Closing an energy window from both sides: one C–C π bond and two C–H σ bonds of propadienone with its C1–H6 bond stretched to 1.40 Å

Propadienone (C₃H₂O, SMILES C=C=C=O, with its heavy atoms numbered from the left), with its C1–H6 bond stretched from 1.08 to 1.40 Å. Bond lengths in Å: C1–C2 1.31; C1–H5 1.08. We keep 6 electrons in 6 delocalized RHF/cc-pVDZ orbitals, named by their main parts, and freeze the other 22. Filled in the mean field: 1 = σ(C1–H5) + σ(C1–H6), 2 = σ(C1–H5) − σ(C1–H6), 3 = π(C1–C2). Empty: 4 = π*(C1–C2), 5 = σ*(C1–H6), 6 = σ*(C1–H5).

H = Σ h_pq E_pq + ½ Σ (pq|rs)(E_pq E_rs − δ_qr E_ps), where E_pq = a_p†a_q + b_p†b_q, and a and b annihilate up and down electrons. Our bounds are for this finite model, defined by these rounded integrals, with h_pq = h_qp, (pq|rs) = (qp|rs) = (rs|pq) and all others zero. Repulsion integrals under 12 were replaced by their mean field. All energies are in millihartree.
h11 = −2903, h22 = −2534, h33 = −2188, h44 = −2102, h55 = −2047, h66 = −1939, h12 = −23, h15 = −232, h16 = −228, h25 = 272, h26 = −162, h34 = −342, h56 = 7
(11|11) = 632, (11|22) = 463, (11|33) = 339, (11|44) = 424, (11|55) = 453, (11|66) = 581, (22|22) = 509, (22|33) = 323, (22|44) = 381, (22|55) = 512, (22|66) = 432, (33|33) = 437, (33|44) = 450, (33|55) = 315, (33|66) = 347, (44|44) = 508, (44|55) = 384, (44|66) = 419, (55|55) = 567, (55|66) = 407, (66|66) = 621
(12|12) = 100, (13|13) = 17, (14|14) = 41, (15|15) = 61, (16|16) = 101, (24|24) = 13, (25|25) = 122, (26|26) = 62, (34|34) = 126, (45|45) = 22, (46|46) = 17, (56|56) = 39
(11|12) = 69, (11|15) = 61, (11|16) = 38, (11|25) = −85, (11|34) = 113, (11|56) = 46, (22|12) = −45, (22|15) = 27, (22|16) = 42, (22|26) = 33, (22|34) = 84, (22|56) = −27, (33|15) = 36, (33|16) = 46, (33|25) = −59, (33|26) = 51, (33|34) = −26, (33|56) = −17, (44|15) = 63, (44|16) = 70, (44|25) = −81, (44|26) = 62, (44|34) = 19, (44|56) = −12, (55|12) = −74, (55|15) = 41, (55|16) = 64, (55|25) = 19, (55|26) = 31, (55|34) = 91, (55|56) = −33, (66|12) = 97, (66|15) = 33, (66|25) = −105, (66|34) = 98, (66|56) = 41
(12|15) = −16, (12|16) = −26, (12|25) = −44, (12|26) = −15, (12|56) = 35, (13|14) = 26, (13|45) = 14, (13|46) = 12, (14|35) = 13, (14|36) = 12, (14|45) = 23, (14|46) = 20, (15|16) = 42, (15|25) = −52, (15|26) = 28, (15|34) = 29, (16|26) = 60, (16|34) = 29, (16|56) = −22, (24|45) = −12, (25|26) = −30, (25|34) = −28, (25|56) = −18, (26|34) = 16, (26|56) = −31, (35|45) = 13

We want a narrow window on the energy E of the lowest singlet. Is the lower bound or the trial state more at fault? The variational 2-RDM (two-electron reduced density matrix) lower bound, or bootstrap, is a semidefinite program. Its unknowns are the one- and two-body moments (expectation values), and it minimizes ⟨H⟩ under conditions that the true state meets. The moments that it finds, the minimizer, need not be those of any state. They can be taken real, and averaged over spin rotations and the changes of orbitals' signs that leave H unchanged. We start with the sum rules ⟨N⟩ = 6, ⟨E_pq N⟩ = 6⟨E_pq⟩ and ⟨S²⟩ = 0, and with ⟨O†O⟩ ≥ 0 for every O that removes two electrons (the P condition), adds two (Q) or moves one (G). At each step we try further conditions, going on to larger ones, up to a limit, if none gains much. We shortlist them by their results, and from that list keep the cheapest that gains at least two thirds as much as the best. We then try some larger trial states, and take the smallest that would gain more than that condition did. As if full CI were out of reach, we allow at most 148 coefficients.

For orbital 1, say, α1 = a1†a1, β1 = b1†b1, α1′ = 1 − α1, n1 = E11, m1 = 2 − n1, S1 is its spin, and z1 and s1 project on zero and single occupation. A configuration lists the number of electrons in each orbital. The upper bound comes from a cheap configuration-interaction (CI) trial state, here CI in the configurations 222000, 220200, 202020, 022002 and 112020, at −9449.824. Its main configurations, with their weights rounded down, are 222000 95.6%, 220200 2.4%, 202020 1.2%, 112020 0.31%, 022002 0.24%. We start from the minimizer's likeliest configuration, and add others, now and later, in order of their gains in perturbation theory. Numbers are computed in floating point unless they are called proved. Proved bounds are rounded outwards. Unproved energies and gains can be off by 1 in their last digit, as we round them so that they add up. Working uses the printed numbers, an expectation value given without working uses the unrounded moments, and a 0 may be a small number rounded.

Step 1. P, Q and G give −9476.938, which leaves a gap of 27.114. We show a few of the moments, rounded, in units of 10⁻⁴. We mostly pick ones that differ a lot from the trial state's, or that a test below depends on.
moment | meaning | trial state | minimizer
m1 | holes in orbital 1 | 81 | 277
n6 | electrons in σ*(C1–H5) | 50 | 223
z2 | orbital 2 empty | 130 | 165
m2n5 | holes in orbital 2 times electrons in σ*(C1–H6) | 583 | 657
m2n6 | holes in orbital 2 times electrons in σ*(C1–H5) | 0 | 234
S2·S3 | spin correlation of orbital 2 and π(C1–C2) | 0 | 27
E61E62 | electrons from orbital 1 to σ*(C1–H5) and from orbital 2 to σ*(C1–H5) | 0 | −943
Against the trial state, the minimizer changes the terms of H that move no electrons by +29.80. Among the others, it saves most on moving two electrons from orbitals 1 and 2 to σ*(C1–H5) (−11.32), then a pair from orbital 2 to σ*(C1–H5) (−5.24), then two electrons from orbital 2 and π(C1–C2) to π*(C1–C2) and σ*(C1–H6) (−5.22).
With K = n4 + n5 + n6 electrons excited, ⟨K(K − 1)⟩/⟨K⟩ would be 1 for double excitations alone. It is 1.00 in the trial state and 1.67 in the minimizer, whose excitations come in larger bunches.

Erdahl's T1 condition is ⟨O†O + OO†⟩ ≥ 0 for any sum O of products of three annihilators. The three-body terms cancel. T2 is like T1, but for products of a creator followed by two annihilators. The negative eigenvalues of the whole T1 matrix, over spin orbitals, add up to −1722 in those units, with most weight on products of the orbitals 134 (10%), 256 (9%), 146 (7%) and 235 (6%). Those of T2 add up to −7987, led by 5†34 (4%), 4†34 (4%), 1†34 (3%) and 3†16 (3%).

To find the numbered tests, we scan thousands of simple inequalities at the minimizer, and pick a few that it breaks, favouring short ones with a large estimated gain.

(1) X = α5 + α6 − α2′ takes integer values, so X(X − 1) ≥ 0.
⟨½X(X − 1)⟩ = ⟨α2′ − α2′α5 − α2′α6 + α5α6⟩ = 193 − 168 − 58 + 15 = −18, which is impossible. The trial state gives 0.

(2) W = S1·S2 − S2·S3 vanishes unless orbital 2 has an unpaired electron. If only orbital 1 has one too, W ≥ −¾, and if only 3 has, W ≥ −¼. If both have, W is 0 in the quartet and ±½√3 in the doublets. So, rounding down, W ≥ −⅞ s2.
⟨⅞ s2 + S1·S2 − S2·S3⟩ = ⅞(57) + (−49) − 27 ≈ −26.1, which is impossible. The trial state gives 3.9.

T2′ extends T2 by letting each of its two squares add its own single annihilators, on any of the same orbitals, to O. Braces limit O to some orbitals. Three sets in braces give the orbitals for each of O's three factors. We can ask that a few orbitals have a positive reduced density matrix, with only the electron numbers and spins that the other orbitals can complete. Its higher moments are new unknowns, shared with any other condition on those orbitals.
A condition's cost is its number of Lagrange multipliers: one for an equation or inequality, and r(r + 1)/2 for each spin block with r rows, which makes 2034 for P, Q and G. Its least eigenvalue is that of its matrix at the current minimizer, in the moments' units, with a row for each distinct product of operators. Its gain is the rise in the bound when we add it and solve again. A density matrix has a row for each allowed state. Higher moments are chosen to make the least eigenvalue as large as possible, even where kept conditions share them.
To search for good orbitals for a type of condition, we estimate the gains of many choices, solve with up to three of the most promising, and list the best. Other candidates may just take the orbitals of a numbered test. In all we solve with 16 conditions, and list 8.
condition | cost | least eigenvalue | gain
(2) alone | 1 | – | 0.086
(1) alone | 1 | – | 0.315
T1 on {1,3,4} | 37 | −20 | 0.821
T2′ on {2,3} | 81 | −31 | 0.084
density matrix of {1,3,4} | 105 | −3.1 | 1.479
density matrix of {1,2,3} | 105 | −2.4 | 0.330
density matrix of {2,5,6} | 105 | −1.3 | 0.484
T1 on {1,2}{5,6}{1,2,5,6} | 146 | −29 | 1.405
We keep the density matrix of {1,3,4}, and the gap falls to 25.635.

We can also lower the upper bound. The trial state has 5 coefficients, one for each spin-adapted configuration, and we try some with more.
trial state | coefficients | fall in energy
the same CI with 112002 and 112011 added | 8 | 5.915
CI with no singly occupied orbital (DOCI) | 20 | 0.066
CI with a fixed number of electrons in each group of orbitals (2 in {1,6}, 2 in {2,5}, 2 in {3,4}) | 37 | 2.347
multireference CISD (up to two electrons moved from 222000 or 220200) | 85 | 20.073
We move to the same CI with 112002 and 112011 added, at −9455.739, and the gap falls to 19.720.

Step 2.
moment | meaning | trial state | minimizer
m1 | holes in orbital 1 | 117 | 254
z1 | orbital 1 empty | 28 | 89
z3 | π(C1–C2) empty | 242 | 287
n4n5 | electrons in π*(C1–C2) times electrons in σ*(C1–H6) | 0 | 198
E51² | a pair from orbital 1 to σ*(C1–H6) | 0 | −944
⟨K(K − 1)⟩/⟨K⟩ is 1.57, against 1.00 in the trial state.

The negative eigenvalues of T1 add up to −1492, led by 125 (7%), 245 (6%), 235 (6%) and 146 (6%). Those of T2 add up to −6455, led by 5†34 (4%), 4†34 (4%), 4†25 (3%) and 3†34 (3%).

(3) This tests the amplitude for moving an electron from orbital 1 to orbital 2 with the T2 operators u = b1†a1a6, v = b1†a2a6 and w = b3†a3a6, writing (u,v) for ⟨u†v + vu†⟩.
(u,u) = ⟨α1β1′α6 + α1′β1α6′⟩ = ⟨α1′ − α1′β1′ − α1′α6 + β1′α6⟩ = 127 − 89 − 66 + 65 = 37
(v,v) = ⟨β1′α2α6 + β1α2′α6′⟩ = ⟨α2′ − β1′α2′ + β1′α6 − α2′α6⟩ = 199 − 55 + 65 − 51 = 158
(w,w) = ⟨α3β3′α6 + α3′β3α6′⟩ = ⟨α3′ − α3′β3′ − α3′α6 + β3′α6⟩ = 311 − 287 − 37 + 33 = 20
(u,v) = ⟨−a2†a1 + a2†a1β1′ + a2†a1α6⟩ = −41 + (−1) + (−39) = −81
(u,w) = ⟨−a1†b3†b1a3⟩ = −18
(v,w) = ⟨−a2†b3†b1a3⟩ = 9
For O = 2u + v + w, (O,O) = 4(37) + 158 + 20 + 4(−81) + 4(−18) + 2(9) = −52, which is impossible. The trial state gives 44. Mixing in 52/96 ≈ 54% of the trial state would repair it, so alone it can close at most that much of the gap.

(4) The spin of orbital 2 can couple to π(C1–C2) only while that holds one electron, and S2·S3 is −¾ in a singlet and ¼ in a triplet. So S2·S3 ≤ ¼ s3.
⟨¼ s3 − S2·S3⟩ = ¼(48) − 22 = −10, which is impossible. The trial state gives 0.

Doublet or quartet limits O to that spin.
We solve with 15 conditions, and list 8.
condition | cost | least eigenvalue | gain
(3) alone | 1 | – | 0.240
density matrix of {2,3} | 15 | −4.8 | 0.043
(4) for every choice of orbitals | 30 | – | 0.043
T1 on {1,2,5} | 37 | −17 | 0.290
T1 on {5,6}{5,6}{1,2,5} | 58 | −20 | 0.506
T2′ on {1,2} | 81 | −6.5 | 0.038
T1 on {1,2}{5,6}{1,2,5,6} | 146 | −27 | 0.878
doublet T1 on {5,6}{1,2,3}{4,5,6} | 300 | −39 | 1.795
We keep doublet T1 on {5,6}{1,2,3}{4,5,6}, and the gap falls to 17.925.

trial state | coefficients | fall in energy
the same CI with 202002 and 022020 added | 10 | 4.021
the same CI with 202002, 022020, 022011, 121110, 121101, 211110, 022200 and 202011 added | 19 | 11.767
CI with at most two singly occupied orbitals | 110 | 9.120
multireference CISD (up to two electrons moved from 222000, 220200 or 202020) | 112 | 14.747
We move to the same CI with 202002 and 022020 added, at −9459.760, and the gap falls to 13.904.

Step 3.
moment | meaning | trial state | minimizer
n4 | electrons in π*(C1–C2) | 479 | 634
m2n4 | holes in orbital 2 times electrons in π*(C1–C2) | 0 | 157
S5·S6 | spin correlation of σ*(C1–H6) and σ*(C1–H5) | −3 | −20
E51E43 | electrons from orbital 1 to σ*(C1–H6) and from π(C1–C2) to π*(C1–C2) | 0 | −671
E52E34 | electrons from orbital 2 to σ*(C1–H6) and from π*(C1–C2) to π(C1–C2) | 0 | −241
Against the trial state, the minimizer changes the terms of H that move no electrons by +16.32. Among the others, it saves most on moving two electrons from orbital 1 and π(C1–C2) to π*(C1–C2) and σ*(C1–H6) (−4.90), then two electrons from orbital 1 to σ*(C1–H6) and σ*(C1–H5) (−4.65), then two electrons from orbital 2 and π(C1–C2) to π*(C1–C2) and σ*(C1–H6) (−4.27).
⟨K(K − 1)⟩/⟨K⟩ is 1.47, against 1.00 in the trial state.

The negative eigenvalues of T1 add up to −670, led by 245 (8%), 136 (8%), 134 (6%) and 235 (6%). Those of T2 add up to −3390, led by 4†34 (3%), 4†16 (3%), 5†34 (3%) and 3†25 (3%).

(5) This tests the amplitude for moving two electrons from orbital 2 and π*(C1–C2) to π(C1–C2) and σ*(C1–H6) with the T2 operators u = b5†a4a5, v = b6†a4a6 and w = b2†a3a5.
(u,u) = ⟨α4α5β5′ + α4′α5′β5⟩ = ⟨β5 + α4α5 − α4β5 − α5β5⟩ = 213 + 30 − 40 − 187 = 16
(v,v) = ⟨α4α6β6′ + α4′α6′β6⟩ = ⟨β6 + α4α6 − α4β6 − α6β6⟩ = 94 + 24 − 32 − 73 = 13
(w,w) = ⟨β2′α3α5 + β2α3′α5′⟩ = ⟨α3′ − β2′α3′ + β2′α5 − α3′α5⟩ = 304 − 35 + 163 − 30 = 402
(u,v) = ⟨−a5†b6†b5a6⟩ = −13
(u,w) = ⟨−a3†b5†b2a4⟩ = 59
(v,w) = 0
For O = 7u + 6v − w, (O,O) = 49(16) + 36(13) + 402 + 84(−13) − 14(59) − 12(0) = −264, which is impossible. The trial state gives 677. So alone it can close at most 264/941 ≈ 28% of the gap.

We solve with 23 conditions, and list 9. From a long list like this one we also drop some at random, but never the best of all.
condition | cost | least eigenvalue | gain
(5) alone | 1 | – | 0.044
(5) with any coefficients | 6 | −3.4 | 0.044
density matrix of {1,2,5} | 105 | −1.4 | 0.245
T1 on {1,2}{5,6}{1,2,5,6} | 146 | −20 | 0.265
doublet T1 on {1,3,5}{2,5,6}{1,2,3,6} | 666 | −22 | 0.566
T2′ on {1,2,3}†{1,3}{5,6} | 673 | −17 | 0.162
T1 on {1,2,4,5,6} | 875 | −24 | 0.828
T2′ on {1,2,3,5}†{4,5,6}{4,5,6} | 1254 | −14 | 0.720
T1 on {1,2,4}{1,3,5}{2,3,4,5,6} | 1602 | −28 | 1.266
We keep T1 on {1,2,4}{1,3,5}{2,3,4,5,6}, and the gap falls to 12.638.

trial state | coefficients | fall in energy
the same CI with 022011 and 121110 added | 13 | 3.293
CISD (up to two electrons moved from 222000) | 55 | 8.405
multireference CISD (up to two electrons moved from 222000 or 220200) | 85 | 10.137
CI with at most two singly occupied orbitals | 110 | 5.099
We move to the same CI with 022011 and 121110 added, at −9463.053, and the gap falls to 9.345.

Step 4.
moment | meaning | trial state | minimizer
n4 | electrons in π*(C1–C2) | 484 | 599
m2n4 | holes in orbital 2 times electrons in π*(C1–C2) | 0 | 121
m3n5 | holes in π(C1–C2) times electrons in σ*(C1–H6) | 13 | 130
E52E43 | electrons from orbital 2 to σ*(C1–H6) and from π(C1–C2) to π*(C1–C2) | 0 | 737
E61E43 | electrons from orbital 1 to σ*(C1–H5) and from π(C1–C2) to π*(C1–C2) | 0 | −527
⟨K(K − 1)⟩/⟨K⟩ is 1.26, against 1.00 in the trial state.

The negative eigenvalues of T1 add up to −102, led by 146 (12%), 116 (10%), 126 (7%) and 334 (6%). Those of T2 add up to −836, led by 4†34 (6%), 1†25 (4%), 6†46 (3%) and 3†16 (3%).

We solve with 10 conditions, and list 5.
condition | cost | least eigenvalue | gain
T1 on {1,2,5,6} | 220 | −5.5 | 0.090
T2′ on {1,2,6} | 606 | −2.6 | 0.007
T1 on {1,2,4,5,6} | 875 | −6.5 | 0.361
doublet T1 | 2485 | −8.1 | 0.864
all of T1 | 2695 | −8.1 | 0.864
We keep doublet T1, and the gap falls to 8.481.

trial state | coefficients | fall in energy
the same CI with 121101 and 211110 added | 17 | 2.424
multireference CISD (up to two electrons moved from 222000 or 220200) | 85 | 6.844
multireference CISD (up to two electrons moved from 222000, 220200 or 202020) | 112 | 7.433
CISDT (up to three electrons moved from 222000) | 120 | 5.348
We move to the same CI with 121101 and 211110 added, at −9465.477, and the gap falls to 6.057.

Step 5.
moment | meaning | trial state | minimizer
m2 | holes in orbital 2 | 329 | 397
m3 | holes in π(C1–C2) | 484 | 577
n4 | electrons in π*(C1–C2) | 484 | 589
E43² | a pair from π(C1–C2) to π*(C1–C2) | −2929 | −3193
E52E62 | electrons from orbital 2 to σ*(C1–H6) and from orbital 2 to σ*(C1–H5) | 0 | 470
Against the trial state, the minimizer changes the terms of H that move no electrons by +10.74. Among the others, it saves most on moving a pair from π(C1–C2) to π*(C1–C2) (−3.33), then two electrons from orbital 2 to σ*(C1–H6) and σ*(C1–H5) (−2.82), then a pair from orbital 1 to π*(C1–C2) (−1.85).
⟨K(K − 1)⟩/⟨K⟩ is 1.18, against 1.00 in the trial state.

The whole T1 matrix has hardly any negative part. The negative eigenvalues of T2 add up to −333, led by 4†34 (8%), 3†34 (6%), 6†26 (3%) and 5†25 (3%).

We solve with 10 conditions, and list 6.
condition | cost | least eigenvalue | gain
T2′ on {1,2,3} | 606 | 2.4 | 0.000
density matrix of {1,2,5,6} | 860 | −0.13 | 0.241
density matrices of {1,2,3,5} and {1,2,5,6} | 1720 | −0.13 | 0.277
all of T1 | 2695 | 0 | 0.000
quartet T2 | 4095 | −5.2 | 0.256
T2′ on {1,2,3,4}†{1,2,4,5}{1,2,3,4,5} | 6491 | −5.1 | 0.082
The last addition has cut the gain of all of T1 from 0.864 to 0.000. We keep the density matrix of {1,2,5,6}, and the gap falls to 5.816.

trial state | coefficients | fall in energy
the same CI with 202011 and 022200 added | 19 | 2.029
the same CI with 202011, 022200, 200220 and 002022 added | 21 | 3.043
multireference CISD (up to two electrons moved from 222000 or 220200) | 85 | 4.420
multireference CISD (up to two electrons moved from 222000, 220200 or 202020) | 112 | 5.009
We move to the same CI with 202011 and 022200 added, at −9467.506, and the gap falls to 3.787.

We stop here, as the conditions' gains have become small next to their total so far.

These five additions cost 5352. Leaving out each addition in turn would lose 0.000, 0.000, 0.007, 0.378 and 0.241. So doublet T1 on {5,6}{1,2,3}{4,5,6}, for one, could now be dropped. For comparison, with the last trial state, P, Q and G would leave 4.028 with all of T1 at a cost of 2695, or 3.259 with all of T2′ at a cost of 30201.

For the conditions that we kept, the Lagrange multipliers write H as a constant plus terms with nonnegative expectation values (a sum-of-squares certificate, too long to print). Rounding them and the trial state, checking in exact arithmetic and rounding the result outwards proves −9471.294 ≤ E ≤ −9467.506.
Evaluating the certificate in the trial state shows where the remaining gap is, rounded so as to add up: 0.107 in P, 0.124 in Q, 2.393 in G, 0.001 in T1 on {1,2,4}{1,3,5}{2,3,4,5,6}, 0.512 in doublet T1 and 0.650 in the density matrix of {1,2,5,6}. The other conditions have under 0.001 each. Full CI, which is affordable here, gives −9470.673, so 3.167 of the gap is the trial state's own error.